The best order of 5 unequal ions on a ring

5 classical particles move on a circle of radius 1: 2 of kind A (charge q = 1), 1 of kind B (charge q = 2), 1 of kind C (charge q = 4) and 1 of kind D (charge q = 6). A pair at chord distance r adds qq′/r. Find the order in the ground state, and enclose its energy E₀.

Bounds, including the cost of other orders, are rounded outwards (lower ones down, upper ones up), and the closest rival's energy down and its slack up. Percentages come from the printed bounds.

Clusters first. Each pair is best off diametrically opposite, which gives AA 1 × 0.5, AB 2 × 1, AC 2 × 2, AD 2 × 3, BC 1 × 4, BD 1 × 6, CD 1 × 12. So E₀ ≥ 34.5. The sum of a triple's three such pair energies has the minimum (certified as below) AAB 2.859 (×1), AAC 5.032 (×1), AAD 7.158 (×1), ABC 7.859 (×2), ABD 11.073 (×2), ACD 18.665 (×2), BCD 24.912 (×1). Each pair lies in 3 triples, and dividing the total by 3 gives E₀ ≥ 38.38. The 5 clusters of 4, divided by 3, give 41.48.

In a fixed cyclic order a pair's angle θ stays between 0 and 2π, and with r = 2 sin(θ/2) its energy has a second derivative of at least (1/8)qq′. Under shifts δ with Σqδ = 0, the pairs' Taylor terms ½ × (1/8)qq′(δ − δ′)² add up to (7/8)Σqδ², as Σq = 14. So trial angles with net torques G (per radian) bound their whole order by E ≥ E_trial − Σ (2/7)G²/q. Take ABCAD at 0, 51, 131, 200, 281 degrees. For each later particle, a row gives the distance, the pair energy and the torque on that particle, each calculated from the angles.
A₁ | 0.861, 2.32282, 2.435 | 1.82, 2.1979, 0.501 | 1.97, 0.50771, −0.045 | 1.272, 4.7164, −2.861
B₂ | 1.286, 6.2229, 3.708 | 1.927, 1.03774, 0.144 | 1.813, 6.62027, −1.544
C₃ | 1.133, 3.53103, 2.569 | 1.932, 12.42331, 1.664
A₄ | 1.299, 4.61931, 2.704
particle | G | slack
A₁ | −0.03 | 0.00026
B₂ | 0.127 | 0.0023
C₃ | −0.024 | 4.1×10⁻⁵
A₄ | −0.036 | 0.00037
D₅ | −0.037 | 6.5×10⁻⁵
The rows' pair energies sum to 9.74483 + 13.88091 + 15.95434 + 4.61931. The minimum for ABCAD is therefore in [44.1963, 44.1994].

trial for ABCAD | lower | upper | gap/E₀
equal spacing | 42.0 | 44.8 | 6.3%
equilibrium rounded to 5° | 44.169 | 44.204 | 0.079%
equilibrium rounded to 1° | 44.1963 | 44.1994 | 0.0070%
equilibrium rounded to 0.1° | 44.198719 | 44.198745 | 5.9×10⁻⁵%
Measured from the final upper bound, the cluster bounds leave 22%, 13% and 6.2%.

The closest rival, ABDAC, taken at 0, 51, 144, 226, 294, has the torques −0.0048, −0.0742, 0.1426, −0.1145, 0.0509, so it can't go below its energy less its slack, 44.2290 − 0.0057 = 44.2233. Certifying all 6 orders (up to rotation and reflection) at their equilibria, in interval arithmetic, took under 0.01 s.
rank | order | spacings, each to the nearest degree | E, at least
1 | ABCAD | 51, 80, 69, 81, 79 | 44.198733
2 | ABDAC | 51, 94, 81, 69, 66 | 44.2279
3 | AACBD | 40, 66, 81, 95, 78 | 44.2541
4 | ABACD | 50, 50, 66, 115, 79 | 44.380
5 | AABCD | 39, 49, 79, 116, 78 | 44.433
6 | AABDC | 38, 49, 93, 115, 65 | 44.472
The first equilibrium's energy is at most 44.198734. So 44.198733 ≤ E₀ ≤ 44.198734, and the ground state is ABCAD. Any inequivalent order costs at least 0.029 more, about 0.066% of E₀.